Three proposed lower bounds for one electron and charges 2 and 3/2 at R = 0.3

In atomic units and in the continuum, h = −∇²/2 − 2/r₁ − 3/(2r₂), with the centres fixed 0.3 apart. E is its lowest level.
Test these claims.
(a) Each centre binds the electron by at most its own 1s energy, so E ≥ −2 − 9/8.
(b) exp(−2r₁ − 3r₂/2) has the local energy −25/8 − 3·cos θ, with θ the angle at the electron. Where r₁ = r₂ = 0.3, θ = 60°, and the electron is mostly closer, so E ≥ −25/8 − 3/2.
(c) By Teller's theorem the total energy, with the repulsion 3/0.3, is at least that of the separated parts, so E ≥ −2 − 3/0.3.

Final and intermediate bounds are rounded outwards (lower ones down, upper ones up), with their coefficients and those of P rounded in the safe direction. The gap comes from the printed bounds.

1. A bound that holds. Put ξ = (r₁ + r₂)/0.3, η = (r₂ − r₁)/0.3, x = (1 − η)/2 and ψ = (ξ + c)^σ·e^(βη − pξ)P(x), with σ = 1.05/(2p) − 1. Then hψ/ψ + 2p²/0.3² = (GP/P − f)/(2r₁r₂), where y = 1/(ξ + c),
f = σ[2pc + σ + 1 − 2(p(c² − 1) + cσ)y + (σ − 1)(c² − 1)y²] and GP = x(1 − x)(4(p² − β²)P + 4βP′ − P″) + (1 − 2x)((2β − 0.15)P − P′).
By Barta's inequality, P > 0 and GP ≥ P·max f prove that h is at least −2p²/R², with R the distance between the centres. P comes from the power series, and a polynomial is nonnegative on [0, 1] if its coefficients' running sums are.
At p = 0.491, σ = 1.05/0.982 − 1 ≈ 0.069246, and c = 0.95 gives f ≤ 0.1387 − 0.0024y + 0.0063y² ≤ 0.1392 for 0 < y ≤ 1/1.95.
With β = 0.1, P = 1 − 0.09x + 0.15x² has GP − 0.1392P = 0.0008 + 0.016352x + 0.04410684x² + 0.08683776x³ − 0.1386486x⁴, with running sums 0.0008, 0.017152, 0.06125884, 0.1480966, 0.009448.
So E ≥ −2·0.491²/0.3² ≥ −5.358.

2. A trial state. Take e^(−0.47ξ)Y with Y = 1 + 0.08η + 0.04η². The volume element is (ξ² − η²)dξ dη. So for charges Z₁ and Z₂ and a decay rate w in ξ, ⟨h⟩ = 2⟨w²(ξ² − 1) + (1 − η²)Y′²/Y² − R(Z₁ + Z₂)ξ − R(Z₁ − Z₂)η⟩/(R²⟨ξ² − η²⟩), with separate averages over ξ and η. The weight e^(−0.94ξ) on ξ > 1 gives ⟨ξ⟩ = 97/47 and ⟨ξ²⟩ = 11909/2209. Also
Y² = 1 + 0.16η + 0.0864η² + 0.0064η³ + 0.0016η⁴ and (1 − η²)Y′² = 0.0064 + 0.0128η − 0.0128η³ − 0.0064η⁴.
The weight Y² has mean 1.02912 on |η| < 1, and gives ⟨η⟩ = 32/603, ⟨η²⟩ = 1439/4221 and ⟨(1 − η²)Y′²/Y²⟩ = 1/201. So
⟨h⟩ ≈ 2(0.47²·4.3911 + 0.0049751 − 1.05·2.0638 − 0.15·0.053068)/(0.3²(5.3911 − 0.34091)), and ⟨h⟩ ≤ −5.280.

3. The claims.
(a) comes to −3.125, and is false: the trial state lies at least 2.155 below it. Each 1s energy uses the whole kinetic energy, and h has it only once.
(b) comes to −4.625, and is false: the trial state lies at least 0.655 below it. Barta's bound needs the least local energy anywhere, however unlikely the place. On the axis beyond either centre θ = 0, which gives −49/8.
(c) comes to −12. That's true, as E ≥ −5.358, but the argument fails. Teller's theorem is about the Thomas–Fermi functional, not the Schrödinger equation.

Result: −5.358 ≤ E ≤ −5.28. The gap is 1.5% of the trial state's total binding, 5.28.